Heat-bath dynamics of the paths of a 3-state Markov chain

A doubly infinite sequence of the letters a, b, c is a stationary Markov chain, whose transition matrix is [[2,0,1], [3,0,0], [2,1,0]]/3. At rate 1 each site is redrawn given all the others. Bound the generator's gap Δ in equilibrium.

All bounds are rounded outwards (lower ones down, upper ones up). The percentage width comes from the printed bounds, as does the percentage after “at least”, which is rounded down.

Minus the generator is H = Σhᵢ, with projectors hᵢ = 1 − (conditional average over site i). In each context, with a dot for that site, the odds of a:b:c are
2:0:1 in a·a
4:3:0 in c·a
Elsewhere its value is forced.
The moves connect all fillings of 3 or more sites, so only constants are invariant.

On 2 free sites (in parentheses) between fixed ones, the nonzero blocks of H are
a(aa,ac,ca,cb)a: [[14,−7,−7,0], [−14,14,0,0], [−14,0,23,−9], [0,0,−12,12]]/21, characteristic polynomial x(x − 1)(63x² − 126x + 38), eigenvalues 0, (21 − 5√7)/21, 1, (21 + 5√7)/21
a(aa,ca)c (and 2 more with this spectrum): [[1,−1], [−2,2]]/3, eigenvalues 0, 1
c(aa,ac,ba)a: [[16,−7,−9], [−14,14,0], [−12,0,12]]/21, characteristic polynomial x(7x² − 14x + 6), eigenvalues 0, (7 − √7)/7, (7 + √7)/7

A short certificate, checked exactly, is M = 0.4{h₁,h₂} + 0.6{h₂,h₃} + {h₁,h₃} + ΣᵢΣ_P aᵢ(P) Pᵢ ≥ 0, where h = ΣP, with one projector P for each context:
context | a₁, a₂, a₃ | 1 − Σa
a·a | 0.18, 0.5, 0.19 | 0.13
c·a | 0.15, 0.32, 0.4 | 0.13
The anticommutators have total weight 1 at each distance up to 2, as in H², and farther terms commute and have products ≥ 0. So the translates of M add up to at most H² − 0.13H, and Δ ≥ 0.13.

The transfer matrix on a, b, c is [[2,0,1], [3,0,0], [2,1,0]]/3. From (x − 1)(9x² + 3x + 1) = 0 its top eigenvalue is 1, with left vector (9, 1, 3) and right (1, 1, 1). So P(aa) = 6/13, P(ac) = 3/13, P(ba) = 1/13, P(ca) = 2/13, P(cb) = 1/13.

Upper bounds. A test function Σₓe^(ikx)uₓ gives Δ ≤ f/S, its Dirichlet form over its variance, per site. Below, [w] is 1 where the string w occurs and 0 elsewhere. For u = [b] − [c] at k = π, f sums probability × rate × |change|² over one direction of each move that contributes: (b→a) 1/13 × 4/7 × 1; (c→a)a 2/13 × 2/3 × 1. S is the Fourier sum of the covariances at all distances. The best few distinct bounds from each length of string, with k the best multiple of π/2 or π/3 for each u:
u | mean | covariance at distance 0, 1, … | k | S | f | Δ ≤
[b] | 1/13 | 12/169, −1/169, −1/169 | 2π/3 | 15/169 | 4/91 | 52/105
[c] | 3/13 | 30/169, −9/169, −1/507 | π | 24/91 | 4/39 | 7/18
[a] − [c] | 6/13 | 120/169, −23/169, −17/507 | 2π/3 | 159/169 | 124/273 | 0.483
[b] − [c] | −2/13 | 48/169, −17/169, 1/507 | π | 6/13 | 40/273 | 20/63
[ac] | 3/13 | 30/169, −9/169, −1/507 | π | 24/91 | 4/39 | 7/18
[ba] | 1/13 | 12/169, −1/169, −1/169 | 2π/3 | 15/169 | 4/91 | 52/105
[aac] | 2/13 | 22/169, −4/169, −4/169 | π | 38/273 | 176/2457 | 88/171
[acb] | 1/13 | 12/169, −1/169, −1/169 | 2π/3 | 15/169 | 4/91 | 52/105
Optimizing u on 2, 3, 4, 5, 6 sites (2, 4, 8, 14, 26 parameters, 0.03 s) gives Δ ≤ 0.268, 0.2507, 0.24924, 0.249050, 0.249025 at k = 17π/24.

Lower bounds. Let εₘ be the least nonzero level of m consecutive terms with the worst fixed boundary. Terms more than 1 apart commute, so their products are ≥ 0, and ‖h‖ ≤ 1. Squaring the block and adding its translates, as Knabe did, then gives Δ ≥ (mεₘ − 1)/(m − 1). Gosset and Mozgunov's weights j(m + 1 − j) on the terms give (275/288)(ε₉ − 3/55) at m = 9. More flexibly, a semidefinite program makes Σᵢⱼhᵢhⱼ/(m − |i − j|) − γΣhᵢ/m + Y⊗1 − 1⊗Y ≥ 0 on the block, where Y acts on the excited states of m − 1 terms, within each class of strings that they connect. Over all translates Y cancels and only distant products are missing, so H² ≥ γH and Δ ≥ γ.
m | largest matrix | εₘ ≥ | that boundary | Knabe | Gosset–Mozgunov | unknowns in Y | γ | seconds
2 | 4 | 0.3700 | a…a | none | none | 2 | fails (≈ −0.074) | 0.01
3 | 7 | 0.2767 | a…a | none | none | 12 | 0.199 | 0.03
4 | 13 | 0.2687 | c…a | 0.0249 | 0.0817 | 54 | 0.238 | 0.04
5 | 24 | 0.2644 | c…a | 0.0805 | 0.132 | 206 | 0.2455 | 0.07
6 | 44 | 0.2617 | a…a | 0.114 | 0.160 | 740 | 0.24848 | 0.2
7 | 81 | 0.2584 | c…a | 0.1348 | 0.175 | 2586 | 0.24892 | 3
8 | 149 | 0.2562 | c…a | 0.149 | 0.184 | 8896 | 0.248991 | 88
9 | 274 | 0.2562 | c…c | 0.163 | 0.192 | – | not run | 0.1

What mattered at m = 6. Each version of that inequality is limited by a worst block state (uncertified), whose products at distance 0, 1, … add up to about the best γ, in units of its energy. With Y = 0 it has 5, 13, 10, 20, 36, 16% of its energy on successive terms, whereas Y forces equal shares.
version | % of its energy in the leading contexts | products by distance | γ
Y = 0 | a·a: 63, c·a: 37 | 1.000, −0.923, 0.047, 0.002, 0.0001, ≈0 | 0.126
no products beyond distance 1 | a·a: 64, c·a: 36 | 1.000, −0.873 | 0.127
full | a·a: 61, c·a: 39 | 1.000, −0.807, 0.050, 0.005, 0.001, 0.0001 | 0.24848

So 0.248991 ≤ Δ ≤ 0.249025, a width of 0.014% of the upper bound. The level ε₉ exceeds Δ by at least 2.8%.